When does a Dirac level dive? Critical couplings of the softened and screened field 1/(1 + r)² in two dimensions

In the continuum in two dimensions (ħ = c = 1, unit mass), the radial Dirac equations are G′ + κG/r = (1 + E − V)F and F′ − κF/r = (1 − E + V)G. Here V = −ζf, with f = 1/(1 + r)². For κ = −1/2, 1/2 and −3/2, bound the ζ at which the lowest level reaches the lower continuum, E = −1. Errors are relative to that ζ.

Bounds are rounded outwards (lower ones down, upper ones up). Errors come from the printed numbers.

At E = −1, eliminating F leaves the form ∫[(G′ + κG/r)²/(ζf) + (2 − ζf)G²] dr, which is positive until the level dives. Completing the square with any y(r) gives ζ ≥ inf L, where L = (2 + y′ − 2κy/r)/((1 + y²)f). Setting the form to zero for a trial G, with averages in G², gives ζ ≤ (1 + √(1 + PK))/P, with P = ⟨f⟩ and K = ⟨(G′/G + κ/r)²/f⟩. From a simple start, and with coefficients from convex optimization, each step adds the term that does best and can be rounded and proved in interval arithmetic, with near ties going to the shorter formula. A few of the others, picked by rank, are compared with it, using unrounded and uncertified optima. The tables give L at a few radii, the lower bound's error, and the time to round and prove it. Errors are measured from the middle of a validated node count's interval.

Take κ = −1/2.
1. With y = 0.6, L = (2 + 0.6/r)/(1.36f) ≥ 4.96, tightest at r ≈ 0.32.
2. Adding r/(2 + r) removes 94% of the error. That gain would be 99.9% as large with ln(1 + r) and 32% with 1/(0.1 + r). With y = 0.07 + 3.29r/(2 + r), y′ + y/r = 0.07/r + 3.29(4 + r)/(2 + r)² and L ≥ 6.578, tightest at r ≈ 0.15 and 0.81.
3. Adding r e^(−5r) removes 76% of the error. That gain would be 80% as large with e^(−10r) and 38% with r/(0.0004 + r²). With y = 0.003 + 3.456r/(2 + r) + 0.524r e^(−5r), y′ + y/r = 0.003/r + 3.456(4 + r)/(2 + r)² + 0.524(2 − 5r)e^(−5r) and L ≥ 6.652, tightest at r ≈ 0.058 and 0.69.
4. Adding r e^(−0.5r) removes 33% of the error. That gain would be 76% as large with ln(1 + r) and 11% with r/(0.0025 + r²). With y = 0.001 + 4.6r/(2 + r) + 0.57r e^(−5r) − 0.5745r e^(−0.5r), y′ + y/r = 0.001/r + 4.6(4 + r)/(2 + r)² + 0.57(2 − 5r)e^(−5r) + 0.28725(r − 4)e^(−0.5r) and L ≥ 6.66, tightest at r ≈ 0.27 and 0.99.
A node count gives 6.6759 < ζ < 6.6760.
step | L(0.04) | L(0.16) | L(0.38) | L(0.79) | L(2) | error | time
1 | 13.52 | 5.69 | 5.01 | 6.50 | 15.22 | 26% | 9 ms
2 | 7.377 | 6.580 | 6.648 | 6.579 | 7.464 | 1.5% | 50 ms
3 | 6.657 | 6.657 | 6.654 | 6.655 | 7.425 | 0.36% | 0.1 s
4 | 6.672 | 6.670 | 6.667 | 6.669 | 6.984 | 0.24% | 0.2 s
G = √r e^(−1.9r) has P ≈ 0.494708 and K = ⟨1.9²/f⟩ = 8.91, so ζ ≤ 6.723 (0.70%).

Take κ = 1/2.
1. With y = −0.6, L = (2 + 0.6/r)/(1.36f) ≥ 4.96, tightest at r ≈ 0.32.
2. Adding 1/√r removes 91% of the error. That gain would be 94% as large with 1/(0.2 + r). With y = 1.3 − 1.1/√r, y′ − y/r = −1.3/r + 1.65/r^(3/2) and L ≥ 8.52, tightest at r ≈ 0.15 and 0.63.
3. Adding 1/(0.1 + r) removes 68% of the error. That gain would be 93% as large with e^(−5r). With y = 2.37 − 2.81/√r + 0.825/(0.1 + r), y′ − y/r = −2.37/r + 4.215/r^(3/2) − 8.25(1 + 20r)/(r(1 + 10r)²) and L ≥ 8.76, tightest at r ≈ 0.032, 0.25 and 0.85.
A node count gives 8.8727 < ζ < 8.8728.
step | L(0.04) | L(0.17) | L(0.4) | L(0.82) | L(2) | error | time
1 | 13.52 | 5.57 | 5.04 | 6.65 | 15.22 | 44% | 8 ms
2 | 10.20 | 8.53 | 8.66 | 8.67 | 13.67 | 4.0% | 50 ms
3 | 8.79 | 8.83 | 8.83 | 8.77 | 10.80 | 1.3% | 0.1 s
G = r^(3/2) e^(−3r) has P ≈ 0.400271 and K = ⟨(2/r − 3)²/f⟩ = 14, so ζ ≤ 8.919 (0.52%). G = r^(5/2) e^(−7.3√r) has P ≈ 0.386181 and K = ⟨(3/r − 3.65/√r)²/f⟩ = 42064141/3300000 ≈ 12.7467, so ζ ≤ 8.892 (0.22%).

Take κ = −3/2.
1. With y = 0.7, L = (2 + 2.1/r)/(1.49f) ≥ 9.3, tightest at r ≈ 0.51.
2. Adding ln(1 + r) removes 97% of the error. That gain would be 99% as large with 1/(2 + r). With y = 0.08 + 1.488 ln(1 + r), y′ + 3y/r = 0.24/r + 1.488(3 ln(1 + r)/r + 1/(1 + r)) and L ≥ 10.86, tightest at r ≈ 0.29 and 0.81.
3. Adding r/(4 + r²) removes 69% of the error. That gain would be 65% as large with r e^(−5r). With y = 0.057 + 2.1 ln(1 + r) − 1.895r/(4 + r²), y′ + 3y/r = 0.171/r + 6.3 ln(1 + r)/r + 2.1/(1 + r) − 3.79(8 + r²)/(4 + r²)² and L ≥ 10.889, tightest at r ≈ 0.26 and 0.78.
A node count gives 10.9020 < ζ < 10.9021.
step | L(0.1) | L(0.3) | L(0.55) | L(0.93) | L(2) | error | time
1 | 18.7 | 10.2 | 9.4 | 10.6 | 18.4 | 15% | 8 ms
2 | 11.541 | 10.861 | 10.876 | 10.867 | 11.576 | 0.39% | 30 ms
3 | 11.283 | 10.892 | 10.896 | 10.892 | 10.893 | 0.12% | 70 ms
G = r^(3/2) e^(−3.1r) has P ≈ 0.409127 and K = ⟨3.1²/f⟩ = 27.01, so ζ ≤ 10.930 (0.26%). G = r³ e^(−9√r) has P ≈ 0.411892 and K = ⟨(1.5/r − 4.5/√r)²/f⟩ = 156027/5720 ≈ 27.2774, so ζ ≤ 10.921 (0.17%).

The local and trial bounds alone prove that κ = −1/2 dives before κ = 1/2, and prove that κ = 1/2 dives before κ = −3/2.